Heat-bath dynamics of the paths of a 4-state Markov chain

A doubly infinite sequence of the letters a, b, c, d is a stationary Markov chain, whose transition matrix is [[3,1,1,0], [1,2,2,0], [1,2,1,1], [0,2,1,2]]/5. At rate 1 each site is redrawn given all the others. Bound the generator's gap Δ in equilibrium.

All bounds are rounded outwards (lower ones down, upper ones up). The percentage width comes from the printed bounds, as does the percentage after “at least”, which is rounded down.

Minus the generator is H = Σhᵢ, with projectors hᵢ = 1 − (conditional average over site i). In each context, with a dot for that site, the odds of a:b:c:d are
9:1:1:0 in a·a
3:2:2:0 in a·b b·a
3:2:1:0 in a·c c·a
1:4:4:0 in b·b
1:4:2:0 in b·c
1:4:2:2 in c·b
1:4:1:1 in c·c
0:0:1:2 in c·d
0:2:1:0 in d·a
0:2:1:2 in d·b
0:4:1:2 in d·c
0:0:1:4 in d·d
Elsewhere its value is forced.
The moves connect all fillings of 2 or more sites, so only constants are invariant.

Path coupling gives Δ ≥ κ if a one-site difference between two copies always heals faster, by κ, than it spreads. The same update rule extends to forbidden configurations, so the copies may pass through those. The difference heals at rate 1, and spreads at the total variation by which it shifts a neighbour's law. When the site beyond is a, b, c, d, that is:
difference | left | right | worst total
a/b | 30/77, 20/63, 7/18, 2/5 | 30/77, 20/63, 5/14, 0 | 304/385
a/c | 7/22, 2/7, 8/21, 2/7 | 7/22, 8/21, 8/21, 2/3 | 22/21
a/d | 10/11, 5/7, 5/6, 4/5 | 9/11, 18/35, 11/21, 4/5 | 19/11
b/c | 5/42, 10/63, 10/63, 6/35 | 5/42, 2/9, 1/7, 2/3 | 88/105
b/d | 5/7, 5/9, 5/9, 2/5 | 3/7, 2/5, 2/7, 4/5 | 53/35
c/d | 5/6, 5/7, 5/7, 4/7 | 1/2, 8/45, 1/7, 2/15 | 4/3
So κ = 1 − 19/11 = −8/11, which fails.

H² is H plus anticommutators, and only nearby ones can be negative. They obey {hᵢ,hⱼ} ≥ −c(hᵢ + hⱼ), with c the largest canonical correlation below 1 between the two sites, given the rest. The leading cases, one for each nonzero value:
context | joint weights | c²
a··b | [[9,6,6,0], [1,4,4,0], [1,4,2,2], [0,0,0,0]] | 43659x² − 12990x + 700 = 0, x = 0.227
a··c | [[9,6,3,0], [1,4,2,0], [1,4,1,1], [0,0,0,0]] | 6468x² − 1615x + 75 = 0, x = 0.188
a··d | [[0,0,3,0], [0,0,2,0], [0,0,1,2], [0,0,0,0]] | 5/9
b··d | [[0,0,1,0], [0,0,4,0], [0,0,2,4], [0,0,0,0]] | 10/21
c··a | [[9,1,1,0], [6,4,4,0], [3,2,1,0], [0,2,1,0]] | 174636x² − 42309x + 545 = 0, x = 0.229
c··b | [[3,2,2,0], [2,8,8,0], [1,4,2,2], [0,4,2,4]] | 0.291
c··c | [[3,2,1,0], [2,8,4,0], [1,4,1,1], [0,4,1,2]] | 0.250
c··d | [[0,0,1,0], [0,0,4,0], [0,0,1,2], [0,0,1,4]] | 172/315
d··b | [[0,0,0,0], [2,8,8,0], [1,4,2,2], [0,8,4,8]] | 7875x² − 1930x + 24 = 0, x = 0.232
d··d | [[0,0,0,0], [0,0,4,0], [0,0,1,2], [0,0,2,8]] | 236/525
So c ≤ 0.746: H² ≥ (1 − 2c)H has coefficient −0.492 and fails.

The transfer matrix on a, b, c, d is [[3,1,1,0], [1,2,2,0], [1,2,1,1], [0,2,1,2]]/5. From (5x − 1)(x − 1)(25x² − 10x − 1) = 0 its top eigenvalue is 1, with left vector (17, 19, 15, 5) and right (1, 1, 1, 1). So P(aa) = 51/280, P(ab) = 17/280, P(ac) = 17/280, P(ba) = 19/280, P(bb) = 19/140, P(bc) = 19/140, P(ca) = 3/56, P(cb) = 3/28, P(cc) = 3/56, P(cd) = 3/56, P(db) = 1/28, P(dc) = 1/56, P(dd) = 1/28.

Upper bounds. A test function Σₓe^(ikx)uₓ gives Δ ≤ f/S, its Dirichlet form over its variance, per site. Below, [w] is 1 where the string w occurs and 0 elsewhere. For u = [a] − [d] at k = 0, f sums probability × rate × |change|² over one direction of each move that contributes: (d→b)c 1/56 × 4/7 × 1; (d→c)c 1/56 × 1/7 × 1; a(b→a)a 17/1400 × 9/11 × 1; a(b→a)b 17/700 × 3/7 × 1; a(b→a)c 17/700 × 1/2 × 1; a(c→a)a 17/1400 × 9/11 × 1; a(c→a)b 17/700 × 3/7 × 1; a(c→a)c 17/1400 × 1/2 × 1; b(b→a)a 19/700 × 3/7 × 1; b(b→a)b 19/350 × 1/9 × 1; b(b→a)c 19/350 × 1/7 × 1; b(c→a)a 19/700 × 3/7 × 1; b(c→a)b 19/350 × 1/9 × 1; b(c→a)c 19/700 × 1/7 × 1; c(b→a)a 3/140 × 1/2 × 1; c(b→a)b 3/70 × 1/9 × 1; c(b→a)c 3/70 × 1/7 × 1; c(c→a)a 3/280 × 1/2 × 1; c(c→a)b 3/140 × 1/9 × 1; c(c→a)c 3/280 × 1/7 × 1; c(d→a)b 3/140 × 1/9 × 4; c(d→a)c 3/280 × 1/7 × 4; c(d→b)b 3/140 × 4/9 × 1; c(d→c)b 3/140 × 2/9 × 1; c(d→c)d 3/140 × 1/3 × 1; d(d→b)b 1/70 × 2/5 × 1; d(d→c)b 1/70 × 1/5 × 1; d(d→c)d 1/70 × 1/5 × 1. S is the Fourier sum of the covariances at all distances, and both come from unrounded values. The best few distinct bounds from each length of string, with k the best multiple of π/2 or π/3 for each u:
u | mean | covariance at distance 0, 1, … | k | S | f | Δ ≤
[a] | 17/56 | 663/3136, 0.0900, 0.0414 | 0 | 0.5494 | 0.1406 | 0.256
[d] | 5/56 | 255/3136, 87/3136, 31/3136 | 0 | 0.172 | 26/525 | 0.288
[a] − [b] | −1/28 | 503/784, 737/3920, 0.0744 | 0 | 1.287 | 0.4906 | 0.382
[a] − [d] | 3/14 | 17/49, 337/1960, 81/980 | 0 | 2773/2744 | 0.198 | 0.196
[aa] | 51/280 | 0.149, 0.0761, 0.0324 | 0 | 0.423 | 0.158 | 0.374
[dd] | 1/28 | 27/784, 51/3920, 87/19600 | 0 | 823/10976 | 79/2450 | 0.431
Optimizing u on 2, 3, 4, 5 sites (9, 30, 99, 327 parameters, 0.5 s) gives Δ ≤ 0.1904, 0.1865, 0.1863, 0.1862 at k = 0.

Lower bounds. Let εₘ be the least nonzero level of m consecutive terms with the worst fixed boundary. Terms more than 1 apart commute, so their products are ≥ 0, and ‖h‖ ≤ 1. Squaring the block and adding its translates, as Knabe did, then gives Δ ≥ (mεₘ − 1)/(m − 1), which no length below makes positive. Gosset and Mozgunov's weights j(m + 1 − j) on the terms give (25/21)(ε₄ − 1/5) at m = 4. A semidefinite program also finds a γ for which H² − γH splits into positive m-term pieces and positive distant products, so Δ ≥ γ.
m | largest matrix | εₘ ≥ | that boundary | Gosset–Mozgunov | unknowns in the program | γ | seconds
2 | 13 | 0.2546 | a…d | none | 42 | 0.127 | 0.08
3 | 43 | 0.2340 | a…d | none | 618 | 0.1805 | 0.3
4 | 142 | 0.2182 | c…d | 0.0216 | 7288 | 0.1847 | 60

So 0.1847 ≤ Δ ≤ 0.1862, a width of 0.81% of the upper bound. The level ε₄ exceeds Δ by at least 17%.